A strict-correlation bound on the ground state of three electrons hopping on 12 sites of a body-centred cubic lattice

A finite lattice model has three spin-½ electrons, at most two per site. With coordinates in units of 1/√3, the sites are A (3,1,0), B (2,2,1), C (2,4,1), D (1,1,2), E (3,1,2), F (1,3,2), G (3,3,2), H (0,0,3), J (2,0,3), K (2,2,3), L (1,1,4), M (2,2,5). The softened Coulomb pair energy 120/(r + 1) is rounded to w = 60, 56, 46, 41, 40, 36, 34, 34, 31, 30 at squared distances r² = 1, 4/3, 8/3, 11/3, 4, 16/3, 19/3, 20/3, 8, 9. A pair on one site has w = 120. With n_i counting the particles on site i, the Hamiltonian is Ĥ = T + W, where W is the total repulsion and T hops with amplitude −t = −5 along the bonds AB, BD, BE, BF, BG, CF, CG, DH, DJ, DK, EJ, EK, FK, GK, HL, JL, KL, LM. E₀ is its lowest eigenvalue.

Bounds are rounded outwards (lower ones down, upper ones up). Gaps come from the printed numbers.

The pair energies are
    A   B   C   D   E   F   G   H   J   K   L   M
A 120  60  41  46  56  40  46  34  41  41  34  30
B     120  56  60  60  60  60  40  46  56  41  36
C         120  41  41  60  60  31  34  46  34  34
D             120  56  56  46  60  60  60  56  41
E                 120  46  56  41  60  60  46  41
F                     120  56  41  41  60  46  41
G                         120  34  41  60  40  41
H                             120  56  46  60  40
J                                 120  56  60  46
K                                     120  60  56
L                                         120  60
M                                             120

Upper bounds. Without hopping, the best configuration (list of occupied sites) is AHM, with repulsion 34 + 30 + 40 = 104, so E₀ ≤ 104. A trial vector from diagonalizing 792 states of least |S_z| gives E₀ ≤ 91.83, with ⟨n⟩ = A 0.83, B 0.11, C 0.63, D 0.05, E 0.03, F 0.16, G 0.14, H 0.29, J 0.06, K 0.05, L 0.36, M 0.29. Gaps are relative to the 12.17 that hopping gains.

Lower bounds. For any potential u, Ĥ = (T + Σ u_i n_i) + (W − Σ u_i n_i). The first part describes free fermions, and is at least the sum of its lowest filled levels, which are rounded down here. The second is classical, and is at least its minimum over the 352 configurations.
1. Take u = 0. The filled levels sum to −2·17.48 − 9.81 = −44.77. The classical minimum is 104, at AHM. So E₀ ≥ 59.23 (gap 268%).
2. Take the mean field of the trial occupations, Σ_{j≠i} w_ij ⟨n_j⟩ + 60⟨n_i⟩, rounded and shifted: u = (12, 35, 13, 25, 24, 23, 24, 2, 13, 28, 12, 0). The filled levels sum to −2·3.80 + 0.32 = −7.28. The classical minimum is 141 − 71 = 70, at BGL. So E₀ ≥ 62.72 (gap 239%).
3. Maximize over u, which is Kohn–Sham theory with the strictly correlated functional, and round: u = (0, 16, 2, 17, 12, 13, 13, 3, 13, 22, 11, 1). The filled levels sum to −2·5.15 − 2.70 = −13.00. The classical minimum is 109 − 13 = 96, at ACL (tied with 9 others). So E₀ ≥ 83.00 (gap 73%).

Before u is rounded, mixtures of the free ground states and of the classical minima share one density, A 0.38, B 0.24, C 0.42, D 0.14, E 0.11, F 0.17, G 0.17, H 0.39, J 0.12, K 0.12, L 0.35, M 0.38 (uncertified; rounding makes them total 2.99). The determinant of the filled levels is itself a trial state, with energy at most 108.7, which is worse than not hopping at all. The gap of 8.83 has two sources: the trial vector lies 4.41 above step 3's sum of levels and 4.42 above its classical minimum. Eight of the vector's likeliest configurations are
configuration | repulsion W | Σu | W − Σu above its minimum | probability
ACL | 41 + 34 + 34 = 109 | 13 | 0 | 0.202
ACH | 41 + 34 + 31 = 106 | 5 | 5 | 0.138
ACM | 41 + 30 + 34 = 105 | 3 | 6 | 0.126
AFL | 40 + 34 + 46 = 120 | 24 | 0 | 0.045
AFM | 40 + 30 + 41 = 111 | 14 | 1 | 0.044
AGL | 46 + 34 + 40 = 120 | 24 | 0 | 0.041
AGH | 46 + 34 + 34 = 114 | 16 | 2 | 0.037
AFH | 40 + 34 + 41 = 115 | 16 | 3 | 0.034

Changing the hopping, with u optimized anew and each gap relative to that hopping's gain:
t | E₀ ≥, with u = 0 | E₀ ≥, best u | E₀ ≤ | gap
1 | 95.0 | 103.065 | 103.746 | 268%
3 | 77.1 | 95.75 | 99.74 | 94%
5 | 59.2 | 83.00 | 91.83 | 73%
10 | 14.4 | 44.32 | 58.85 | 32%
30 | −164.6 | −130.48 | −110.99 | 9.1%
100 | −791.3 | −755.47 | −733.66 | 2.6%